CO₃²⁹⁺ as a trapezoid: a lower bound from the local energy of a combination of Slater functions

An electron moves around these fixed nuclei, with positions (x, y, z) in bohr:
  1: charge 6 at (−0.162, 0.187, 0)
  2: charge 8 at (−0.162, −0.133, 0)
  3: charge 8 at (0.116, 0.347, 0)
  4: charge 8 at (0.116, −0.293, 0)
E is the ground-state energy. In atomic units, without the constant repulsion between the nuclei, H = −∇²/2 + V, where V is the sum over the nuclei of −(charge)/(distance from the nucleus). Write Δ for ∇².
A variational calculation with many Gaussians gives E ≈ −94.69 (computed). The task is to prove a lower bound without a basis set.

Terms that are alike share a coefficient, and are written as sums:
  Σ is over all the nuclei
  Σ_A is over nucleus 1
  Σ_D is over nucleus 4
  Σ_L is over the pair (1, 3), 0.32 apart
  Σ_M is over the pair (2, 4), 0.32 apart
  Σ_N is over the pair (3, 4), 0.64 apart
Inside a sum, a is the electron's distance from the first nucleus and b from the second. So |∇a| = 1 and Δa = 2/a, and c = ∇a·∇b is the cosine of the angle between the directions to the two nuclei. Also r² = x² + y² + z².

For a positive function P, which may have cusps but no kink across a surface, the local energy of φ = P is
  W = Hφ/φ = V − ΔP/(2P).
For any state ψ, integration by parts gives ⟨ψ|H − W|ψ⟩ = ∫|∇ψ − ψ∇φ/φ|²/2 ≥ 0, so E ≥ inf W (Barta's inequality). If P is a linear combination of fixed functions, W ≥ a given bound is one linear constraint on the coefficients for each point, so the best bound comes from linear programs, and needs no integrals. Only a few constraints are active. Adding a multiple of f to P changes W at the rate ((V − W)f − Δf/2)/P. The sum of these rates, weighted by the active constraints' Lagrange multipliers, is the rate at which the best bound starts to change, so it gives the coefficient's sign. The exception is an f that outgrows P far away, as a negative coefficient would then make P negative. Limits are for ε → 0⁺. Where W diverges, the constraint is that its leading coefficient is not negative, and the rates are those of that coefficient. The rates use the printed coefficients. Multipliers and optimized values are only computed. The multipliers add up to 1, apart from those where W diverges, and negligible ones are left out. “Proved” means that P > 0 and W ≥ the bound were verified for all configurations by interval arithmetic on boxes, with 1/r as a coordinate far away, and with each pole bounded through its coefficient. Proved bounds are rounded down, and the gaps and their percentages come from the bounds and E as printed.

Far away, W tends to −k²/2 if P falls off as exp(−kr), so the bound can only approach E if k ≤ √(−2E) ≈ 13.8. Start with equal orbitals on all the nuclei, P = Σ(exp(−13a)). At a nucleus, W has a pole with coefficient 13/P minus the charge. For one nucleus of each kind:
  nucleus 1: P ≈ 1.032, coefficient 6.597
  nucleus 2: P ≈ 1.032, coefficient 4.597
  nucleus 3: P ≈ 1.016, coefficient 4.795
  nucleus 4: P ≈ 1.016, coefficient 4.795
No pole is negative, and E ≥ −141 is proved, which leaves a gap of 46 to the computed E. W is lowest at (0.04, 0.01, 0), 0.25 from nucleus 2, which is constraint (1).

Each new term comes from a scan of simple ones, with exponents and constants sized from the variational calculation. Every candidate in turn is added, with all the coefficients roughly optimized, and is set aside if that fails or makes them very large. One of the rest is picked by how close its bound comes to the computed E, with a penalty for a long formula. The other candidates shown are sampled afterwards, favouring those that gain, but leaving out any that beat it or nearly tie. Pairs of the candidates shown are tried too, though some may be skipped. A pair is kept only if it looks clearly better than those tried that include the term picked and have no tiny coefficient. The search also tries dropping a term that it added earlier. These tries are reported only when they are adopted.

Round 1. About 140 candidates are tried for a term βf, including these:
  f = Σ_L((b − a) exp(−13b)), Δf = Σ_L((−2/a + 2/b − 52 + 26a/b − 169a + 169b + 26c) exp(−13b)).
  f = exp(−13√(0.1 + r²)), Δf = (169r²/(0.1 + r²) + 13r²/((0.1 + r²)√(0.1 + r²)) − 39/√(0.1 + r²)) exp(−13√(0.1 + r²)).
  f = Σ_D(a² exp(−13a)), Δf = Σ_D((6 − 78a + 169a²) exp(−13a)). It outgrows P far away, so β ≥ 0.
  f = exp(−13√(0.03 + r²)), Δf = (169r²/(0.03 + r²) + 13r²/((0.03 + r²)√(0.03 + r²)) − 39/√(0.03 + r²)) exp(−13√(0.03 + r²)).
With all the coefficients optimized again:
  f | rate at (1) | best β | bound
  Σ_L((b − a) exp(−13b)) | 0.78 | 1.9 | −139
  exp(−13√(0.1 + r²)) | 15 | 49 | −122
  Σ_D(a² exp(−13a)) | 0.79 | 58 | −133
  exp(−13√(0.03 + r²)) | 140 | 6.1 | −130
Keep exp(−13√(0.1 + r²)), so that P = Σ(exp(−13a)) + β exp(−13√(0.1 + r²)).
With β = 50, E ≥ −123 is proved, which leaves a gap of 28.
At the optimum, the active constraints are:
  (1) (−0.02, −0.26, 0), 0.14 from nucleus 4: multiplier 0.93
  (2) (−0.12, −0.1, 0), 0.053 from nucleus 2: multiplier 0.07

Round 2. About 140 candidates are tried for a term γf, including these:
  f = Σ_N(ab exp(−6.5a − 6.5b)), Δf = Σ_N((2a/b + 2b/a − 13a(2 + c) − 13b(2 + c) + 2c + 84.5ab(1 + c)) exp(−6.5a − 6.5b)). It outgrows P far away, so γ ≥ 0.
  f = Σ_N((a + b)² exp(−6.5a − 6.5b)), Δf = Σ_N((4(a + b)/a − 13(a + b)²/a + 4(a + b)/b − 13(a + b)²/b + 4(1 + c) − 52(1 + c)(a + b) + 84.5(1 + c)(a + b)²) exp(−6.5a − 6.5b)). It outgrows P far away, so γ ≥ 0.
  f = Σ_M(exp(−10.4a − 2.6b)), Δf = Σ_M((−20.8/a − 5.2/b + 6.76(17 + 8c)) exp(−10.4a − 2.6b)).
  f = Σ_M(a² exp(−13b)), Δf = Σ_M((6 − 26a²/b + 169a² − 52ac) exp(−13b)). It outgrows P far away, so γ ≥ 0.
  f = Σ_M(b² exp(−13a)), Δf = Σ_M((6 − 26b²/a + 169b² − 52bc) exp(−13a)). It outgrows P far away, so γ ≥ 0.
  f = exp(−20√(0.1 + r²)), Δf = (400r²/(0.1 + r²) + 20r²/((0.1 + r²)√(0.1 + r²)) − 60/√(0.1 + r²)) exp(−20√(0.1 + r²)).
With all the coefficients optimized again:
  f | rates at (1), (2) | weighted sum | best γ | bound
  Σ_N(ab exp(−6.5a − 6.5b)) | 0.018, −0.058 | 0.013 | 130 | −120.7
  Σ_N((a + b)² exp(−6.5a − 6.5b)) | 0.16, −0.26 | 0.13 | 17 | −120.2
  Σ_M(exp(−10.4a − 2.6b)) | 7.1, 15 | 7.7 | no gain (meaning under about 1% of what is left to gain)
  Σ_M(a² exp(−13b)) | −2.4, −0.066 | −2.2 | no gain
  Σ_M(b² exp(−13a)) | −1.1, 0.77 | −0.97 | no gain
  exp(−20√(0.1 + r²)) | −0.012, −0.041 | −0.014 | −330 | −117.3
Keep exp(−20√(0.1 + r²)), so that P = Σ(exp(−13a)) + β exp(−13√(0.1 + r²)) + γ exp(−20√(0.1 + r²)).
With γ = −330 and β = 60, E ≥ −118 is proved, which leaves a gap of 23.
At the optimum, the active constraints are:
  (1) (−0.02, −0.24, 0), 0.15 from nucleus 4: multiplier 0.55
  (2) (−0.1, −0.08, 0), 0.082 from nucleus 2: multiplier 0.45

Round 3. About 140 candidates are tried for a term δf, including these:
  f = Σ_A(exp(−13a)), Δf = Σ_A((169 − 26/a) exp(−13a)).
  f = Σ_M(exp(−10a − 10b)), Δf = Σ_M((−20/a − 20/b + 200 + 200c) exp(−10a − 10b)).
  f = Σ_N(exp(−13a − 6.5b)), Δf = Σ_N((−26/a − 13/b + 211.25 + 169c) exp(−13a − 6.5b)).
  f = Σ_N(a exp(−13b)), Δf = Σ_N((2/a − 26a/b + 169a − 26c) exp(−13b)). It outgrows P far away, so δ ≥ 0.
  f = Σ_M(exp(−10.4a − 2.6b)).
  f = z² exp(−13√(0.1 + r²))/(0.1 + r²), Δf = (2/(0.1 + r²) − 91z²/((0.1 + r²)√(0.1 + r²)) − 14z²/(0.1 + r²)² + 169r²z²/(0.1 + r²)² + 65r²z²/((0.1 + r²)²√(0.1 + r²)) + 8r²z²/(0.1 + r²)³) exp(−13√(0.1 + r²)).
With all the coefficients optimized again:
  f | rates at (1), (2) | weighted sum | best δ | bound
  Σ_A(exp(−13a)) | −0.39, −3.1 | −1.6 | −0.66 | −116.4
  Σ_M(exp(−10a − 10b)) | 9.2, 0.52 | 5.3 | 0.060 | −117.1
  Σ_N(exp(−13a − 6.5b)) | −0.012, −0.028 | −0.019 | no gain
  Σ_N(a exp(−13b)) | −2.0, −1.2 | −1.6 | no gain
  Σ_M(exp(−10.4a − 2.6b)) | 8.1, 9.1 | 8.6 | 1.3 | −115.8
  z² exp(−13√(0.1 + r²))/(0.1 + r²) | −0.075, −0.14 | −0.10 | −69 | −112.6
Keep z² exp(−13√(0.1 + r²))/(0.1 + r²), so that P = Σ(exp(−13a)) + β exp(−13√(0.1 + r²)) + γ exp(−20√(0.1 + r²)) + δz² exp(−13√(0.1 + r²))/(0.1 + r²).
With δ = −70, γ = −500 and β = 81, E ≥ −112.9 is proved, which leaves a gap of 18.

So far, P = Σ(exp(−13a)) + 81 exp(−13√(0.1 + r²)) − 500 exp(−20√(0.1 + r²)) − 70z² exp(−13√(0.1 + r²))/(0.1 + r²)
gives E ≥ −112.9. The gap is 19% of the binding energy, −E.

The search went further, and tried other values of k. Those steps are left out, as each gained little or was not proved, but they did lead to a better bound. The best one proved is E ≥ −109.9, which leaves a gap of 15, and comes from
  P = Σ(exp(−12a)) + 64 exp(−12√(0.1 + r²)) − 500 exp(−20√(0.1 + r²)) − 60z² exp(−12√(0.1 + r²))/(0.1 + r²) + 0.3 Σ_M(exp(−12a)/(0.2 + b)).